The lowest π level of NBe¹⁰⁺ at R = 0.49, by local energies

In atomic units and in the 3D continuum, one electron has h = −∇²/2 − 7/r₁ − 4/r₂, with the two centres fixed 0.49 apart. Bound its lowest energy E with angular momentum 1 about the axis.

Final and intermediate bounds are rounded outwards (lower ones down, upper ones up), with their coefficients and those of P rounded in the safe direction. Gaps come from the printed bounds.

1. The united atom. Giving the centres 7/11 and 4/11 of the kinetic energy makes h an average of two atoms of charge 11, whose lowest level here has n = 2: E ≥ −11²/8 = −15.125.

2. Separation. Put ξ = (r₁ + r₂)/0.49, η = (r₂ − r₁)/0.49, x = (1 − η)/2 and ψ = ρe^(iφ)·(ξ + c)^σ·e^(βη − pξ)P(x), with σ = 5.39/(2p) − 2. Then hψ/ψ + 2p²/0.49² = (GP/P − f)/(2r₁r₂), where y = 1/(ξ + c),
f = σ[2pc + σ + 3 − 2(p(c² − 1) + c(σ + 1))y + (σ − 1)(c² − 1)y²] and GP = x(1 − x)(4(p² − β²)P + 4βP′ − P″) + (1 − 2x)((4β − 1.47)P − 2P′).
By Barta's inequality, P > 0 and GP ≥ P·max f prove that h, at angular momentum 1, is at least −2p²/R², with R the distance between the centres. P comes from the power series, and a polynomial is nonnegative on [0, 1] if its coefficients' running sums are. Here ρ and φ are cylindrical coordinates.
At p = 1.24, σ = 5.39/2.48 − 2 ≈ 0.17339, and c = 0.7 gives f ≤ 0.852 − 0.065y + 0.074y² ≤ 0.852 for 0 < y ≤ 1/1.7.
With β = 0.4, P = 1 − 0.37x + 0.57x² has GP − 0.852P = 0.018 + 0.02554x + 0.251412x² + 3.207576x³ − 3.140928x⁴, with running sums 0.018, 0.04354, 0.294952, 3.502528, 0.3616.
So E ≥ −2·1.24²/0.49² ≥ −12.8080.
At p = 1.218, σ = 5.39/2.436 − 2 ≈ 0.21264, and c = 0.666 gives f ≤ 1.0282 − 0.0552y + 0.0932y² ≤ 1.0287 for 0 < y ≤ 1/1.666.
With β = 0.4, P = 1 − 0.45x + 0.486x² − 0.072x³ + 0.085x⁴ has GP − 1.0287P = 0.0013 + 0.002511x + 0.0029926x² − 0.003179744x³ + 0.257824932x⁴ + 0.265073072x⁵ − 0.44999816x⁶, with running sums 0.0013, 0.003811, 0.0068036, 0.003623856, 0.261448788, 0.52652186, 0.0765237.
So E ≥ −2·1.218²/0.49² ≥ −12.3576.
At p = 1.2162, σ = 5.39/2.4324 − 2 ≈ 0.21592, and c = 0.6653 gives f ≤ 1.04380 − 0.05660y + 0.09437y² ≤ 1.04385 for 0 < y ≤ 1/1.6653.
With β = 0.4, P = 1 − 0.457x + 0.479x² − 0.08x³ + 0.076x⁴ + 0.008x⁶ has GP − 1.04385P = 0.00015 + 0.00099921x + 0.00712370968x² + 0.01063729536x³ + 0.00014490416x⁴ − 0.01901511744x⁵ + 0.10046989824x⁶ − 0.03666744192x⁷ − 0.04221255808x⁸, with running sums 0.00015, 0.00114921, 0.00827291968, 0.01891021504, 0.0190551192, 0.00004000176, 0.1005099, 0.06384245808, 0.0216299.
So E ≥ −2·1.2162²/0.49² ≥ −12.3211.

3. A trial state. Take ρe^(iφ)·e^(−1.15ξ)Y with Y = 1 + 0.4η + 0.2η². The volume element is (ξ² − η²)dξ dη. So for charges Z₁ and Z₂ and a decay rate w in ξ, ⟨h⟩ = 2⟨w²(ξ² − 1) + (1 − η²)Y′²/Y² − R(Z₁ + Z₂)ξ − R(Z₁ − Z₂)η⟩/(R²⟨ξ² − η²⟩), with separate averages over ξ and η. The prefactor is harmonic, so it only changes the weights. The weight (ξ² − 1)e^(−2.3ξ) on ξ > 1 gives ⟨ξ⟩ = 1519/759 and ⟨ξ²⟩ = 78217/17457. Also
Y² = 1 + 0.8η + 0.56η² + 0.16η³ + 0.04η⁴ and (1 − η²)Y′² = 0.16 + 0.32η − 0.32η³ − 0.16η⁴.
The weight (1 − η²)Y² has mean 1952/2625 on |η| < 1, and gives ⟨η⟩ = 19/122, ⟨η²⟩ = 41/183 and ⟨(1 − η²)Y′²/Y²⟩ = 8/61. So
⟨h⟩ ≈ 2(1.15²·3.480552 + 0.1311475 − 5.39·2.001318 − 1.47·0.1557377)/(0.49²(4.480552 − 0.2240437)), and ⟨h⟩ ≤ −12.2934.

Result: −12.3211 ≤ E ≤ −12.2934. Relative to the trial state's total binding, 12.2934, the gaps are 23.0% (united atom), 4.2% (P of degree 2), 0.52% (P of degree 4) and 0.23% (P of degree 6). Numerical separation gives −12.2975 (uncertified), 0.0236 above the lower bound and 0.0041 below the upper. At p = 1.2162, the best functions of ξ and η would have max f ≈ 1.036898 and min GP/P ≈ 1.048979 (uncertified), where the proof has 1.04385 for both.
With the centres' own energy 28/0.49, the total lies between 44.8217 and 44.8495, at least 50.9467 above the separated limit −49/8.